Temple's bound or Lehmann's? 9 electrons in 6 orbitals of nitrogen difluoride with its N–F3 bond stretched to 2.40 Å

Nitrogen difluoride (F₂N, SMILES F[N]F, with its heavy atoms numbered from the left), with its N–F3 bond stretched from 1.33 to 2.40 Å. It lies in the xy plane. We keep 9 electrons in 6 atom-centred combinations of ROHF/cc-pVDZ orbitals of the doublet, and freeze the other 16. They are 1 = p(N→F3), 2 = p(F3→N), 3 = s(N), 4 = pz(F3), 5 = p(F3), 6 = pz(N).
H = Σ h_pq E_pq + ½ Σ (pq|rs) (E_pq E_rs − δ_qr E_ps), where E_pq = a†_p↑ a_q↑ + a†_p↓ a_q↓. It is defined by these rounded integrals, in millihartree, with h_pq = h_qp and (pq|rs) = (qp|rs) = (rs|pq). Any others are small, and are set to zero.
h11 = −3501, h22 = −4863, h33 = −3929, h44 = −4875, h55 = −4874, h66 = −3437, h12 = −1, h13 = −209, h15 = −1, h23 = 14, h25 = 6, h46 = 6
(11|11) = 695, (11|22) = 254, (11|33) = 668, (11|44) = 230, (11|55) = 230, (11|66) = 640, (22|22) = 853, (22|33) = 235, (22|44) = 787, (22|55) = 787, (22|66) = 230, (33|33) = 761, (33|44) = 216, (33|55) = 216, (33|66) = 687, (44|44) = 899, (44|55) = 809, (44|66) = 211, (55|55) = 898, (55|66) = 211, (66|66) = 729
(12|12) = 4, (13|13) = 124, (16|16) = 35, (24|24) = 44, (25|25) = 44, (36|36) = 130, (45|45) = 45
(11|12) = −12, (11|13) = 18, (22|13) = 38, (22|23) = −9, (33|12) = −14, (33|13) = −13, (44|12) = −4, (44|13) = 32, (44|23) = −9, (55|12) = −4, (55|13) = 32, (55|23) = −9, (66|12) = −14
(12|13) = 6, (13|23) = −4, (16|36) = 6

The aim is a narrow proved window on the lowest doublet level of one symmetry. The exact low levels and their states were computed first, by diagonalization. No proof relies on them, but they were used to pose the problem, and help to choose the symmetry, where to start, which bounds to try or keep and when to stop. A ket such as |u222du⟩ is the normalized, spin-adapted configuration with those occupations n1, n2, …, where u and d are single electrons that raise and lower the running spin by ½ (Condon–Shortley phases, creators in orbital order). Numbers are shown rounded, so 0.00 need not be exactly zero, and bounds are rounded outwards. Any number whose inputs aren't all shown comes from unrounded values, and a list of the lowest or largest may stop within a tie.

Setting up
Every term of H conserves the parity of n4 + n6. E₁ ≤ E₂ ≤ … are the levels of H on the 34 doublet configurations of 9 electrons with n4 + n6 odd.
Measure energies from ⟨ud222u|H|ud222u⟩ = −22864.5. The mean field of |ud222u⟩, F_pq = h_pq + Σ_r n_r [(pq|rr) − ½(pr|rq)], has F11 = −147, F22 = −424.5, F33 = −841, F44 = −765, F55 = −765, F66 = −132, F12 = −61, F13 = −50 and F23 = −29.5, with the rest at most 6 in size.
The lowest diagonal energies:
  ⟨u222du|H|u222du⟩ = F22 − F55 + ½(22|22) − (22|55) − 1.5(12|12) + ½(25|25) = −424.5 + 765 + ½·853 − 787 − 1.5·4 + ½·44 = −4 (p(F3) → p(F3→N))
  |ud222u⟩ at 0
  ⟨uu222d|H|uu222d⟩ = −2(12|12) + (16|16) = −2·4 + 35 = 27
  ⟨u222ud|H|u222ud⟩ = F22 − F55 + ½(22|22) − (22|55) − 1.5(12|12) + (16|16) + ½(25|25) = −424.5 + 765 + ½·853 − 787 − 1.5·4 + 35 + ½·44 = 31

A trial state for E₁
Let ψ be the normalized lowest state in a trial space of selected configurations, with the mean μ (an upper bound), the residual r = (H − μ)ψ and the variance σ² = |r|². Select |ud222u⟩. Then μ = 0.0 and σ² = 19600. Adding a configuration f, with residual r and Δ = H_ff − μ, should lower μ by the second-order gain √(Δ²/4 + r²) − Δ/2 ≈ r²/Δ. Each addition cancels its share of σ², but brings new residuals.
Candidates to add:
  |20222u⟩ (p(F3→N) → p(N→F3)): r = −95, Δ = 793.5, gain 11, share 46%
  |u222du⟩: r = −6, Δ = −4, gain 8.3, share 0.2%
  |u2d22u⟩ (s(N) → p(F3→N)): r = 43, Δ = 788, gain 2.3, share 9%
  |uu222d⟩: r = 30.3, Δ = 27, gain 20, share 5%
  |02222u⟩ (p(N→F3) → p(F3→N)): r = −78, Δ = 238.5, gain 23, share 31%
Add |20222u⟩, |uu222d⟩ and |02222u⟩, the best three of these for μ. Then μ = −44.65 and σ² = 3390. Choosing by share gives μ = −34.2, σ² = 3400. If the first level is E and the second is at least β > μ, then ⟨(H − E)(H − β)⟩ ≥ 0 gives Temple's bound E ≥ μ − σ²/(β − μ), whose last term is the loss.

How many states to follow
The eigenvalues θ₁ ≤ θ₂ ≤ … of H in a trial space of selected configurations (Ritz values) bound the levels from above. Their unit vectors φ_k, with the largest coefficient positive, have residuals r_k = (H − θ_k)φ_k outside that space. Select |u222du⟩, |ud222u⟩, |uu222d⟩, |20222u⟩, |02222u⟩, |u222ud⟩, |2u22du⟩ and |22u2du⟩. Their matrix's lower triangle:
  |u222du⟩: −4
  |ud222u⟩: −6, 0
  |uu222d⟩: 0, 30.3, 27
  |20222u⟩: 0, −95, 0, 793.5
  |02222u⟩: −1.4, −77.8, 0, 4, 238.5
  |u222ud⟩: 30.3, 0, −6, 0, 0, 31
  |2u22du⟩: 63, 1, 0, 8.5, 0, 0, 795.5
  |22u2du⟩: 35, 0, 0, 0, 0, 5.2, 28, 434.5
The lowest Ritz values are −46.6, −24.8, 35.2 and 49.5, and |r₁|² = 3150. As no β can pass θ₂, Temple's bound for φ₁ must lose at least 3150/22 = 140. Lehmann's bound is Temple's for m states at once. If level m + 1 is at least β > θ_m, then levels 1 to m are at least the eigenvalues, in order, of the matrix L_kl = θ_k δ_kl − r_k·r_l/√((β − θ_k)(β − θ_l)).
Up to E₅, the exact levels have a gap of over 25 only above E₂. So follow two states.

A lower bound on E₃
A short sum of squares and the bootstrap with a penalty were tried first, without success. Gershgorin's theorem, with positive weights w, comes from a square (w_g c_f ± w_f c_g)² in the amplitudes of each two coupled configurations. Outside a chosen model space, it puts H above the diagonal matrix G_f = H_ff − R_f/w_f, with R_f = Σ |H_fg| w_g over the others outside. If the model space has m configurations, then by min-max level m + 1 is at least the lowest row G_f.
Take |ud222u⟩ and |u222du⟩ as the model space. Equal weights give:
  |uu222d⟩: 27 − (47 to |2uu22d⟩ + 31 to |u2u22d⟩ + 6 to |u222ud⟩ + 12 to 3 others) = −69
  |u222ud⟩: 31 − (63 to |2u22ud⟩ + 41 to |22u2ud⟩ + 6 to |uu222d⟩ + 13 to 3 others) = −92
  |222u20⟩: 73.5 − (130 to |220u22⟩ + 35 to |022u22⟩ + 8.5 to |u2du22⟩ + 6 to |22202u⟩) = −106
  |022u22⟩: 97.5 − (124 to |220u22⟩ + 91.92 to |ud2u22⟩ + 79.2 to |u2du22⟩ + 55.42 to 6 others) = −253.04
The other 28 rows are at least 58. So E₃ ≥ −254. No weights can lift every row above a configuration's second-order energy, the lowest root of t = H_ff − Σ H_fg²/(H_gg − t), since each neighbour g needs w_g ≥ |H_fg| w_f/(H_gg − t). The lowest root, for |u222ud⟩, is t = 31 − 63²/(707.5 − t) − 6²/(27 − t) − 41²/(564.5 − t) − … = 18. The true limit for weights is 5 (computed), the lowest level outside the model space if every coupling is made negative. To reach a target t, start at w = 1 and keep raising each weight to the first whole number above R_f/(H_ff − t).
Take the target t = 0, which bisection finds to be the highest multiple of 5 that weights of up to 99 reach. Four rows fall short, the worst needing 96/27 = 3.6 for |uu222d⟩, 123/31 = 4.0 for |u222ud⟩ and 351/97.5 = 3.6 for |022u22⟩. The weights settle at 20 for |022u22⟩; 19 for |222u20⟩; 5 for |uu222d⟩, |u222ud⟩ and |220u22⟩; 4 for |u2du22⟩; 3 for |ud2u22⟩; 2 for |02222u⟩; 1 elsewhere. For example:
  |222u20⟩: 73.5 − (35·20 to |022u22⟩ + 130·5 to |220u22⟩ + 40 to 2 others)/19 = 0.3
  |022u22⟩: 97.5 − (35·19 to |222u20⟩ + 124·5 to |220u22⟩ + 619 to 7 others)/20 = 2
So E₃ ≥ 0.

Trial states for E₁
Select |u222du⟩, |ud222u⟩, |uu222d⟩, |20222u⟩, |02222u⟩, |u222ud⟩, |2u22du⟩ and |22u2du⟩, and follow two states. Then θ = (−46.6, −24.8) and |r|² = (3150, 1510). Here φ₁ = 0.85|ud222u⟩ − 0.36|uu222d⟩ + 0.27|u222du⟩ + 0.23|02222u⟩ + …; φ₂ = 0.84|u222du⟩ − 0.44|u222ud⟩ − 0.27|ud222u⟩ + 0.10|uu222d⟩ + …. With β = 0, L11 = −46.58 − 3150/46.6 = −114, L22 = −24.8 − 1510/24.8 = −86 and L12 = 607/√(46.6·24.8) = 18. Its eigenvalues give E₁ ≥ −123 and E₂ ≥ −78. From here, aim for a window of at most 2 on E₁.
Large residuals:
  |22u2ud⟩: H_ff = 564.5, r₁ = −5.8, r₂ = −0.44·41 − 0.055·113 + 0.84·5.2 = −20
  |22022u⟩: H_ff = 1209.5, r₁ = 0.23·124 + 0.85·5.7 = 33, r₂ = −11
  |2u22ud⟩: H_ff = 707.5, r₁ = −7.9, r₂ = −0.44·63 − 0.10 = −28
  |2uu22d⟩: H_ff = 559.5, r₁ = 0.36·47 − 0.85·5.2 = 12.5, r₂ = −3.5
  |2ud22u⟩: H_ff = 429.5, r₁ = 0.85·41 − 0.095·40 − 0.23·8.5 − 0.36·5.2 + … = 27, r₂ = −8.2
  |u2d22u⟩: H_ff = 788, r₁ = 0.85·43 − 0.23·30 − 0.017 = 30, r₂ = −9.3
This step's goal is to bring the window on E₁ below 1.8. Steps of up to six configurations were tried, but the best of each size falls short of that, so settle for a smaller one. Add all but |22u2ud⟩ and |2uu22d⟩, the best four of these for the window on E₁. Then θ = (−50.2, −26.3) and |r|² = (460, 468). With β = 0, L11 = −50.18 − 460/50.2 = −59.3, L22 = −26.3 − 468/26.3 = −44.1 and L12 = 1.25/√(50.2·26.3) = 0.034. Its eigenvalues give E₁ ≥ −59.4 and E₂ ≥ −44.1. Choosing by |r₁| gives θ = (−50.7, −25.1), |r|² = (204, 1250), E₁ ≥ −77.3. Choosing by |r₂| gives θ = (−48.6, −26.9), |r|² = (985, 121), E₁ ≥ −70.5.
Large residuals:
  |22u2ud⟩: H_ff = 564.5, r₁ = −5.1, r₂ = −20
  |2uu22d⟩: H_ff = 559.5, r₁ = 18, r₂ = −4.5
  |u2u22d⟩: H_ff = 705, r₁ = −6.1, r₂ = 1.2
  |ud2u22⟩: H_ff = 786.5, r₁ = −5.2, r₂ = 1.4
This step's goal is to bring the window on E₁ below 1.8. Steps of fewer configurations were tried first, but the best of each size falls short of that. Add |22u2ud⟩, |2uu22d⟩ and |u2u22d⟩, the best three of these for the window on E₁. Then θ = (−50.91, −27.03) and |r|² = (64.8, 45.2). With β = 0, L11 = −50.911 − 64.85/50.9 = −52.185, L22 = −27.026 − 45.2/27.0 = −28.70 and L12 = 14.5/√(50.9·27.0) = 0.39. Its eigenvalues give E₁ ≥ −52.20 and E₂ ≥ −28.70. Choosing by |r₁| gives θ = (−50.89, −26.30), |r|² = (69.2, 443), E₁ ≥ −52.97.

Result
Here φ₁ = 0.85|ud222u⟩ − 0.36|uu222d⟩ + 0.24|02222u⟩ + 0.23|u222du⟩ + …; φ₂ = 0.83|u222du⟩ − 0.49|u222ud⟩ − 0.24|ud222u⟩ + 0.09|uu222d⟩ + ….
So E₁ lies in [−52.2, −50.91], a window of 1.29. Also E₂ lies in [−28.7, −27.02]. Diagonalization gives E₁ = −51.01, E₂ = −27.08 and E₃ = 29 (computed). Even with the exact E₂ as β, Temple's bound for φ₁ would lose 64.8/24 = 2.7.

A second case: 9 electrons in 6 orbitals of nitrogen difluoride with its N–F3 bond stretched to 2.85 Å

Nitrogen difluoride (F₂N, SMILES F[N]F, with its heavy atoms numbered from the left), with its N–F3 bond stretched from 1.33 to 2.85 Å. It lies in the xy plane. We keep 9 electrons in 6 atom-centred combinations of ROHF/cc-pVDZ orbitals of the doublet, and freeze the other 16. They are 1 = p(N→F3), 2 = p(F3→N), 3 = s(N), 4 = pz(F3), 5 = p(F3), 6 = pz(N).
Now H has these integrals:
h11 = −3276, h22 = −4679, h33 = −3763, h44 = −4734, h55 = −4734, h66 = −3270, h12 = 16, h13 = −144, h15 = −1, h23 = 13, h25 = 3, h35 = −1, h46 = 4
(11|11) = 685, (11|22) = 206, (11|33) = 665, (11|44) = 191, (11|55) = 191, (11|66) = 637, (22|22) = 843, (22|33) = 197, (22|44) = 783, (22|55) = 783, (22|66) = 192, (33|33) = 758, (33|44) = 184, (33|55) = 185, (33|66) = 687, (44|44) = 897, (44|55) = 808, (44|66) = 180, (55|55) = 897, (55|66) = 180, (66|66) = 729
(13|13) = 125, (16|16) = 35, (24|24) = 43, (25|25) = 43, (36|36) = 130, (45|45) = 44
(11|12) = −13, (11|13) = 10, (22|13) = 26, (22|23) = −5, (33|12) = −12, (33|13) = −8, (33|23) = −3, (44|13) = 23, (44|23) = −5, (55|13) = 23, (55|23) = −5, (66|12) = −13
(12|13) = 3, (16|36) = 4

The aim is a narrow proved window on the lowest doublet level of one symmetry. Again the exact levels and states were used to pose the problem, and help to choose the symmetry, where to start, which bounds to try or keep and when to stop.

Setting up
Every term of H conserves the parity of n4 + n6. E₁ ≤ E₂ ≤ … are the levels of H on the 34 doublet configurations of 9 electrons with n4 + n6 odd.
Measure energies from ⟨ud222u|H|ud222u⟩ = −22124.5. The mean field of |ud222u⟩ has F11 = −139, F22 = −419.5, F33 = −845.5, F44 = −764.5, F55 = −762.5, F66 = −130, F12 = −27.5, F13 = −31 and F23 = −14, with the rest at most 4 in size.
The lowest diagonal energies:
  |ud222u⟩ at 0
  ⟨u222du|H|u222du⟩ = F22 − F55 + ½(22|22) − (22|55) + ½(25|25) = −419.5 + 762.5 + ½·843 − 783 + ½·43 = 3 (p(F3) → p(F3→N))
  ⟨uu222d|H|uu222d⟩ = (16|16) = 35
  ⟨u222ud|H|u222ud⟩ = F22 − F55 + ½(22|22) − (22|55) + (16|16) + ½(25|25) = −419.5 + 762.5 + ½·843 − 783 + 35 + ½·43 = 38

A trial state for E₁
Select |ud222u⟩. Then μ = 0.0 and σ² = 5270.
Candidates to add:
  |20222u⟩ (p(F3→N) → p(N→F3)): r = −48, Δ = 838.5, gain 2.7, share 44%
  |u222du⟩: r = −3, Δ = 3, gain 1.9, share 0.2%
  |uu222d⟩: r = 30.3, Δ = 35, gain 17.5, share 17%
  |02222u⟩ (p(N→F3) → p(F3→N)): r = −29.7, Δ = 277.5, gain 3.1, share 17%
Add |20222u⟩, |uu222d⟩ and |02222u⟩, the best three of these for μ. Then μ = −21.8 and σ² = 1010.

How many states to follow
Select |ud222u⟩, |u222du⟩, |uu222d⟩, |20222u⟩, |02222u⟩, |u222ud⟩, |2u22du⟩ and |22u2du⟩. Their matrix's lower triangle:
  |ud222u⟩: 0
  |u222du⟩: −3, 3
  |uu222d⟩: 30.3, 0, 35
  |20222u⟩: −48, 0, 0, 838.5
  |02222u⟩: −30, −1.4, 0, 0, 277.5
  |u222ud⟩: 0, 30.3, −3, 0, 0, 38
  |2u22du⟩: 1, 34, 0, 4.2, 0, 0, 839.5
  |22u2du⟩: 0, 23, 0, 0, 0, 3.5, 13, 452.5
The lowest Ritz values are −23.2, −14.8, 49.2 and 56.3, and |r₁|² = 926. As no β can pass θ₂, Temple's bound for φ₁ must lose at least 926/8.4 = 110.
Up to E₅, the exact levels have a gap of over 25 only above E₂. So follow two states.

A lower bound on E₃
Take |ud222u⟩ and |u222du⟩ as the model space. Equal weights give:
  |uu222d⟩: 35 − (30 to |2uu22d⟩ + 15 to |u2u22d⟩ + 4 to |uu2d22⟩ + 7.5 to 3 others) = −21.5
  |u222ud⟩: 38 − (34 to |2u22ud⟩ + 27 to |22u2ud⟩ + 3.5 to |22u2du⟩ + 9.5 to 4 others) = −36
  |222u20⟩: 86.5 − (130 to |220u22⟩ + 35 to |022u22⟩ + 5.7 to |u2du22⟩ + 4 to |22202u⟩) = −88
  |022u22⟩: 98.5 − (125 to |220u22⟩ + 49.5 to |u2du22⟩ + 48.1 to |ud2u22⟩ + 45.2 to 5 others) = −169.3
The other 28 rows are at least 125. So E₃ ≥ −170. The lowest root, for |uu222d⟩, is t = 35 − 30²/(576.5 − t) − 3²/(38 − t) − 15²/(753 − t) − … = 32. The true limit for weights is 22 (computed).
Take the target t = 15, which bisection finds to be the highest multiple of 5 that weights of up to 40 reach. Four rows fall short, the worst needing 56/20 = 2.8 for |uu222d⟩, 74/23 = 3.2 for |u222ud⟩ and 268/83.5 = 3.2 for |022u22⟩. The weights settle at 8 for |222u20⟩ and |022u22⟩; 4 for |uu222d⟩ and |u222ud⟩; 2 for |220u22⟩; 1 elsewhere. For example:
  |222u20⟩: 86.5 − (35·8 to |022u22⟩ + 130·2 to |220u22⟩ + 9.7 to 2 others)/8 = 18
  |022u22⟩: 98.5 − (35·8 to |222u20⟩ + 125·2 to |220u22⟩ + 108 to 6 others)/8 = 19
So E₃ ≥ 15.

Trial states for E₁
Select |ud222u⟩, |u222du⟩, |uu222d⟩, |20222u⟩, |02222u⟩, |u222ud⟩, |2u22du⟩ and |22u2du⟩, and follow two states. Then θ = (−23.2, −14.8) and |r|² = (926, 575). Here φ₁ = 0.80|ud222u⟩ − 0.43|uu222d⟩ + 0.36|u222du⟩ − 0.20|u222ud⟩ + …; φ₂ = 0.80|u222du⟩ − 0.44|u222ud⟩ − 0.36|ud222u⟩ + 0.19|uu222d⟩ + …. With β = 15, L11 = −23.2 − 925.7/38.2 = −47.43, L22 = −14.8 − 575/29.8 = −34.1 and L12 = 180.2/√(38.2·29.8) = 5.34. Its eigenvalues give E₁ ≥ −49.4 and E₂ ≥ −32.3. From here, aim for a window of at most 1 on E₁.
Large residuals:
  |22022u⟩: H_ff = 1261.5, r₁ = 0.081·125 + 0.015·1.4 = 10, r₂ = −4.0
  |2u22ud⟩: H_ff = 753.5, r₁ = −6.3, r₂ = −0.44·34 − 0.19 = −15
  |2uu22d⟩: H_ff = 576.5, r₁ = 0.43·30 − 0.80·3.5 = 10, r₂ = −4.5
  |2ud22u⟩: H_ff = 446.5, r₁ = 0.80·26 − 0.43·3.5 − 0.045·18 − 0.081·4.2 + … = 18, r₂ = −8.1
  |u2u22d⟩: H_ff = 753, r₁ = −0.428·15 + 0.081·4.9 − 0.20 = −6.2, r₂ = 2.3
  |u2d22u⟩: H_ff = 838, r₁ = 0.80·21 − 0.081·14 + 0.36 − 0.015 = 16, r₂ = −6.3
This step's goal is to bring the window on E₁ below 0.92. Steps of up to six configurations were tried, but the best of each size falls short of that, so settle for a smaller one. Add all but |22022u⟩ and |u2u22d⟩, the best four of these for the window on E₁. Then θ = (−24.6, −15.4) and |r|² = (195, 215). With β = 15, L11 = −24.6 − 195/39.6 = −29.5, L22 = −15.35 − 215/30.35 = −22.4 and L12 = −15.9/√(39.6·30.35) = −0.46. Its eigenvalues give E₁ ≥ −29.6 and E₂ ≥ −22.4. Choosing by |r₁| gives θ = (−24.7, −15.0), |r|² = (104, 450), E₁ ≥ −32.9.
Large residuals:
  |22u2ud⟩: H_ff = 582.5, r₁ = −5.2, r₂ = −13
  |22022u⟩: H_ff = 1261.5, r₁ = 11, r₂ = −3.7
  |u2u22d⟩: H_ff = 753, r₁ = −5.4, r₂ = 1.7
  |ud2u22⟩: H_ff = 819, r₁ = −3.3, r₂ = 1.3
This step's goal is to bring the window on E₁ below 0.92. Steps of fewer configurations were tried first, but the best of each size falls short of that. Add |22u2ud⟩, |22022u⟩ and |u2u22d⟩, the best three of these for the window on E₁. Then θ = (−24.79, −15.68) and |r|² = (21.7, 20.5). With β = 15, L11 = −24.789 − 21.7/39.8 = −25.33, L22 = −15.68 − 20.5/30.7 = −16.35 and L12 = 4.26/√(39.8·30.7) = 0.12. Its eigenvalues give E₁ ≥ −25.34 and E₂ ≥ −16.35.

Result
Here φ₁ = 0.81|ud222u⟩ − 0.43|uu222d⟩ + 0.32|u222du⟩ − 0.18|u222ud⟩ + …; φ₂ = 0.80|u222du⟩ − 0.47|u222ud⟩ − 0.32|ud222u⟩ + 0.17|uu222d⟩ + ….
So E₁ lies in [−25.34, −24.78], a window of 0.56. Also E₂ lies in [−16.35, −15.68]. Diagonalization gives E₁ = −24.82, E₂ = −15.70 and E₃ = 47 (computed). Even with the exact E₂ as β, Temple's bound for φ₁ would lose 21.7/9.1 = 2.4.